A lower bound worked in full for PO₂ with O1–P–O2 at 105°, (5e, 4o)

The model geometry is C2v, with these bond lengths in Å: each P–O 1.48. Angle: O1–P–O2 134°. From there the angle O1–P–O2 is set to 105°. H is the Coulomb Hamiltonian of 5 electrons in the 4 natural orbitals of a ²A₁ CASSCF/cc-pVDZ solution, with 13 inner orbitals (7 a₁, 1 b₁, 5 b₂) kept full.

Orbitals (C2v labels; main atomic weights):
1 (b₁): π(P–O); O 2p 64%, P 3p 35%
2 (a₂): nonbonding π; O 2p 97%
3 (a₁): in-plane π*(P–O); O 2p 49%, P 3p 25%
4 (b₁): π*(P–O); P 3p 61%, O 2p 34%

With E_pq = Σ_σ a†_pσ a_qσ, and leaving out the constant energy of the nuclei and inner orbitals, H = Σ h_pq E_pq + ½ Σ (pq|rs)(E_pq E_rs − δ_qr E_ps). The integrals below, rounded to whole millihartrees (mEh), define this finite model, whose lower bounds say nothing about the continuum. Those not related to them by permutation symmetry are zero.
h₁₁ = −2025, h₂₂ = −1991, h₃₃ = −1883, h₄₄ = −1600, h₁₄ = 138
(11|11) = 412, (22|22) = 482, (33|33) = 411, (44|44) = 431, (11|22) = 429, (11|33) = 353, (11|44) = 412, (22|33) = 355, (22|44) = 424, (33|44) = 371
(12|12) = 183, (13|13) = 12, (14|14) = 96, (23|23) = 9, (24|24) = 125, (34|34) = 21
(11|14) = −43, (12|24) = −138, (13|34) = 4, (14|22) = −100, (14|33) = −12, (14|44) = −37

Enclose its lowest doublet energy E by a trial state and a certificate short enough to check.

Energy bounds are rounded outwards (lower ones down, upper ones up), and floors on eigenvalues and the certificate's constant are rounded down. Gaps come from the printed energies.

The determinant Φ with occupations |2210⟩ has E₀ = 2h₁₁ + 2h₂₂ + h₃₃ + (11|11) + (22|22) + 4(11|22) + 2(11|33) + 2(22|33) − 2(12|12) − (13|13) − (23|23) = −6276. These orthogonal functions have its spin:
E₄₂²Φ/2, with coupling to Φ (24|24) = 125, lies −2h₂₂ + 2h₄₄ − (22|22) + (44|44) − 4(11|22) + 4(11|44) − 2(22|33) + 2(33|44) + 2(12|12) − 2(14|14) + (23|23) − (34|34) = 857 above it
E₄₁²Φ/2, with coupling to Φ (14|14) = 96, lies −2h₁₁ + 2h₄₄ − (11|11) + (44|44) − 4(11|22) − 2(11|33) + 4(22|44) + 2(33|44) + 2(12|12) + (13|13) − 2(24|24) − (34|34) = 992 above it
On Φ and these, H − E₀ has the lower triangle [0; 125, 857; 96, 183, 992]. The coefficients 1, −0.13, −0.07 give E ≤ −6276 − 23.2653/1.0218 ≤ −6298.76. Full CI, which is numerically exact, gives E ≤ −6298.837, so the correlation energy E₀ − E is 22.837 mEh.

On 5 electrons, H is a sum over pairs of K = (h + h′)/4 + v, where h and h′ act on the pair's two electrons and v is their repulsion. A doublet has on average 4 singlet and 6 triplet pairs. Each costs at least K's lowest eigenvalue for its spin (the D condition). The normalized pair 11 has 2×(−2025)/4 + 412 = −600.5, and 12 has (−2025 − 1991)/4 + 429 ± 183. Here are K's blocks, as rounded lower triangles, each with a floor on its eigenvalues that was proved by exact elimination.
Singlet 11, 14, 22, 33, 44: [−600.5; −12.0, −398.3; 183.0, −195.2, −513.5; 12.0, 5.7, 9.0, −530.5; 96.0, −3.5, 125.0, 21.0, −369.0] ≥ −784.9
Singlet 12, 24: [−392.0; −203.5, −348.8] ≥ −575.1
Singlet 13, 34: [−612.0; 26.5, −478.8] ≥ −617.1
Singlet 23: −604.5
Triplet 12, 24: [−758.0; −72.5, −598.8] ≥ −786.1
Triplet 13, 34: [−636.0; −18.5, −520.8] ≥ −638.9
Triplet 14: at least −590.3
Triplet 23: −622.5
So E ≥ −4×784.9 − 6×786.1 = −7856.2, a gap of 6819% of the correlation energy.

Holes give the Q condition. The full shell has the Fock elements F₁₁ = −2025 + 412 + 2×429 − 183 + 2×353 − 12 + 2×412 − 96 = 484, F₂₂ = −1991 + 482 + 2×429 − 183 + 2×355 − 9 + 2×424 − 125 = 590, F₃₃ = −1883 + 411 + 2×353 − 12 + 2×355 − 9 + 2×371 − 21 = 644, F₄₄ = −1600 + 431 + 2×412 − 96 + 2×424 − 125 + 2×371 − 21 = 1003 and F₁₄ = −32, and the energy tr(h + F) = −4778. Its 3 holes have −F for h and the same repulsion, and form 1.5 singlet and 1.5 triplet pairs.
Singlet 11, 14, 22, 33, 44: [−72.0; −38.2, −235.5; 183.0, −195.2, −108.0; 12.0, 5.7, 9.0, −233.0; 96.0, −29.7, 125.0, 21.0, −572.0] ≥ −610.2
Singlet 12, 24: [75.0; −222.0, −247.5] ≥ −360.7
Singlet 13, 34: [−199.0; 8.0, −431.5] ≥ −431.8
Singlet 23: −253.0
Triplet 12, 24: [−291.0; −54.0, −497.5] ≥ −510.8
Triplet 13: −223.0
Triplet 14: −427.5
Triplet 23: −271.0
Triplet 34: −473.5
So E ≥ −4778 − 1.5×610.2 − 1.5×510.8 = −6459.5, a gap of 704%.

Subtracting squares first does better. Let γ_pq = ⟨E_pq⟩ and Γ_pq,rs = Σ_στ ⟨a†_pσ a†_qτ a_sτ a_rσ⟩ = Γ_qp,sr = Γ_rs,pq in a real state, so that ⟨H⟩ = Σ h_pq γ_pq + ½ Σ (pr|qs) Γ_pq,rs. ‖B‖² is ⟨B†B⟩ summed over any spin components, P†_pq = a†_p↑a†_q↓ + a†_q↑a†_p↓ (one term if p = q), T†_pq creates a normalized triplet pair, and σ_pq = a†_p σ a_q with Pauli's matrices.
s₁ = ‖E₂₄ − 0.48E₂₁ − 0.35E₁₂ + 0.16E₄₂‖² = 0.2304γ₁₁ + 0.1481γ₂₂ + γ₄₄ − 0.96γ₁₄ + 0.3529Γ₁₂,₂₁ + 1.0256Γ₂₄,₄₂ + 0.336Γ₁₁,₂₂ − 1.072Γ₁₂,₂₄ − 0.8536Γ₁₄,₂₂ + 0.32Γ₂₂,₄₄
s₂ = ‖P†₁₂ − 0.51P†₂₄‖² = 2.5202 − γ₁₁ − 1.2601γ₂₂ − 0.2601γ₄₄ + 1.02γ₁₄ + Γ₁₂,₁₂ + Γ₁₂,₂₁ + 0.2601Γ₂₄,₂₄ + 0.2601Γ₂₄,₄₂ − 1.02Γ₁₂,₂₄ − 1.02Γ₁₂,₄₂
s₃ = ‖P†₁₁ + 0.65P†₂₂ − 0.37P†₁₄ + 0.2P†₄₄‖² = 1.7363 − 1.1369γ₁₁ − 0.4225γ₂₂ − 0.1769γ₄₄ + 0.888γ₁₄ + 0.5Γ₁₁,₁₁ + 0.1369Γ₁₄,₁₄ + 0.1369Γ₁₄,₄₁ + 0.21125Γ₂₂,₂₂ + 0.02Γ₄₄,₄₄ − 0.74Γ₁₁,₁₄ + 0.65Γ₁₁,₂₂ + 0.2Γ₁₁,₄₄ − 0.481Γ₁₄,₂₂ − 0.148Γ₁₄,₄₄ + 0.13Γ₂₂,₄₄
s₄ = ‖P†₁₃ + 0.04P†₃₄‖² = 2.0032 − γ₁₁ − 1.0016γ₃₃ − 0.0016γ₄₄ − 0.08γ₁₄ + Γ₁₃,₁₃ + Γ₁₃,₃₁ + 0.0016Γ₃₄,₃₄ + 0.0016Γ₃₄,₄₃ + 0.08Γ₁₃,₃₄ + 0.08Γ₁₃,₄₃
s₅ = ‖T†₁₃‖² = 3 − 1.5γ₁₁ − 1.5γ₃₃ + 0.5Γ₁₃,₁₃ − 0.5Γ₁₃,₃₁
s₆ = ‖P†₁₄ + 0.56P†₁₁ − 0.31P†₂₂ + 0.02P†₄₄‖² = 2.4101 − 1.3136γ₁₁ − 0.0961γ₂₂ − 1.0004γ₄₄ − 1.16γ₁₄ + 0.1568Γ₁₁,₁₁ + Γ₁₄,₁₄ + Γ₁₄,₄₁ + 0.04805Γ₂₂,₂₂ + 0.0002Γ₄₄,₄₄ + 1.12Γ₁₁,₁₄ − 0.1736Γ₁₁,₂₂ + 0.0112Γ₁₁,₄₄ − 0.62Γ₁₄,₂₂ + 0.04Γ₁₄,₄₄ − 0.0062Γ₂₂,₄₄
s₇ = ‖P†₃₃ + 0.07P†₁₁ + 0.04P†₂₂‖² = 1.0065 − 0.0049γ₁₁ − 0.0016γ₂₂ − γ₃₃ + 0.00245Γ₁₁,₁₁ + 0.0008Γ₂₂,₂₂ + 0.5Γ₃₃,₃₃ + 0.0028Γ₁₁,₂₂ + 0.07Γ₁₁,₃₃ + 0.04Γ₂₂,₃₃
s₈ = ‖σ₄₄ + 0.23σ₁₁‖² = 0.1587γ₁₁ + 3γ₄₄ − 0.1587Γ₁₁,₁₁ − 0.46Γ₁₄,₁₄ − 0.92Γ₁₄,₄₁ − 3Γ₄₄,₄₄
s₉ = ‖P†₂₃‖² = 2 − γ₂₂ − γ₃₃ + Γ₂₃,₂₃ + Γ₂₃,₃₂

In ⟨H⟩ − 102s₁ − 164.4s₂ − 248s₃ − 81s₄ − 103.4s₅ − 115s₆ − 141s₇ − 54.3s₈ − 26.3s₉, these coefficients change:
constant: −2.5202×164.4 − 1.7363×248 − 2.0032×81 − 3×103.4 − 2.4101×115 − 1.0065×141 − 2×26.3 ≥ −1789.07
γ₁₁: −2025 − 0.2304×102 + 164.4 + 1.1369×248 + 81 + 1.5×103.4 + 1.3136×115 + 0.0049×141 − 0.1587×54.3 ≈ −1222.91
γ₂₂: −1991 − 0.1481×102 + 1.2601×164.4 + 0.4225×248 + 0.0961×115 + 0.0016×141 + 26.3 ≈ −1656.59
γ₃₃: −1883 + 1.0016×81 + 1.5×103.4 + 141 + 26.3 ≈ −1479.47
γ₄₄: −1600 − 102 + 0.2601×164.4 + 0.1769×248 + 0.0016×81 + 1.0004×115 − 3×54.3 ≈ −1663.09
γ₁₄: 276 + 0.96×102 − 1.02×164.4 − 0.888×248 + 0.08×81 + 1.16×115 ≈ 125.89
Γ₁₁,₁₁: 206 − 0.5×248 − 0.1568×115 − 0.00245×141 + 0.1587×54.3 ≈ 72.24
Γ₁₂,₁₂: 429 − 164.4 = 264.6
Γ₁₂,₂₁: 183 − 0.3529×102 − 164.4 ≈ −17.4
Γ₁₃,₁₃: 353 − 81 − 0.5×103.4 = 220.3
Γ₁₃,₃₁: 12 − 81 + 0.5×103.4 = −17.3
Γ₁₄,₁₄: 412 − 0.1369×248 − 115 + 0.46×54.3 ≈ 288.03
Γ₁₄,₄₁: 96 − 0.1369×248 − 115 + 0.92×54.3 ≈ −3
Γ₂₂,₂₂: 241 − 0.21125×248 − 0.04805×115 − 0.0008×141 ≈ 182.97
Γ₂₃,₂₃: 355 − 26.3 = 328.7
Γ₂₃,₃₂: 9 − 26.3 = −17.3
Γ₂₄,₂₄: 424 − 0.2601×164.4 ≈ 381.24
Γ₂₄,₄₂: 125 − 1.0256×102 − 0.2601×164.4 ≈ −22.37
Γ₃₃,₃₃: 205.5 − 0.5×141 = 135
Γ₃₄,₃₄: 371 − 0.0016×81 ≈ 370.87
Γ₃₄,₄₃: 21 − 0.0016×81 ≈ 20.87
Γ₄₄,₄₄: 215.5 − 0.02×248 − 0.0002×115 + 3×54.3 ≈ 373.42
Γ₁₁,₁₄: −86 + 0.74×248 − 1.12×115 = −31.28
Γ₁₁,₂₂: 183 − 0.336×102 − 0.65×248 + 0.1736×115 − 0.0028×141 ≈ 7.1
Γ₁₁,₃₃: 12 − 0.07×141 = 2.13
Γ₁₁,₄₄: 96 − 0.2×248 − 0.0112×115 ≈ 45.11
Γ₁₂,₂₄: −276 + 1.072×102 + 1.02×164.4 ≈ 1.03
Γ₁₂,₄₂: −200 + 1.02×164.4 ≈ −32.31
Γ₁₃,₃₄: 8 − 0.08×81 = 1.52
Γ₁₃,₄₃: −24 − 0.08×81 = −30.48
Γ₁₄,₂₂: −276 + 0.8536×102 + 0.481×248 + 0.62×115 ≈ 1.66
Γ₁₄,₄₄: −74 + 0.148×248 − 0.04×115 ≈ −41.9
Γ₂₂,₃₃: 9 − 0.04×141 = 3.36
Γ₂₂,₄₄: 125 − 0.32×102 − 0.13×248 + 0.0062×115 ≈ 60.83
Sharing each, unrounded, among its equal moments gives new integrals, and a new K.
Singlet 11, 14, 22, 33, 44: [−466.98; 0.14, −436.47; 7.10, 1.17, −462.35; 2.13, 5.66, 3.36, −469.74; 45.11, −7.37, 60.83, 21.00, −84.71] ≥ −472.67
Singlet 12, 24: [−472.67; 0.10, −471.05] ≥ −472.68
Singlet 13, 34: [−472.60; 1.26, −393.90] ≥ −472.63
Singlet 23: at least −472.62
Triplet 12, 24: [−437.88; 0.94, −426.31] ≥ −437.96
Triplet 13, 34: [−438.00; 0.26, −435.64] ≥ −438.03
Triplet 14: at least −430.48
Triplet 23: at least −438.02
So E ≥ −1789.07 − 4×472.68 − 6×438.03 = −6307.97, a gap of 40%, and with the short trial state −6307.97 ≤ E ≤ −6298.76.

What each square buys, with the weights optimized afresh each time:
square | E ≥ with those up to it | E ≥ with all but it
s₁ | −7008 | −6504
s₂ | −6798 | −6653
s₃ | −6636 | −6679
s₄ | −6568 | −6465.3
s₅ | −6510 | −6477.9
s₆ | −6448.0 | −6496.4
s₇ | −6364.6 | −6406.1
s₈ | −6338.3 | −6341.4
s₉ | −6307.1 | −6338.3

A semidefinite program over all squares of aa, a†a† and a†a (DQG) certifies −6302.68 (a gap of 17%, in 0.06 s). Adding T1 and T2′, the sums of two squares of cubic operators whose three-electron terms cancel, gives −6298.838 (exact but for rounding).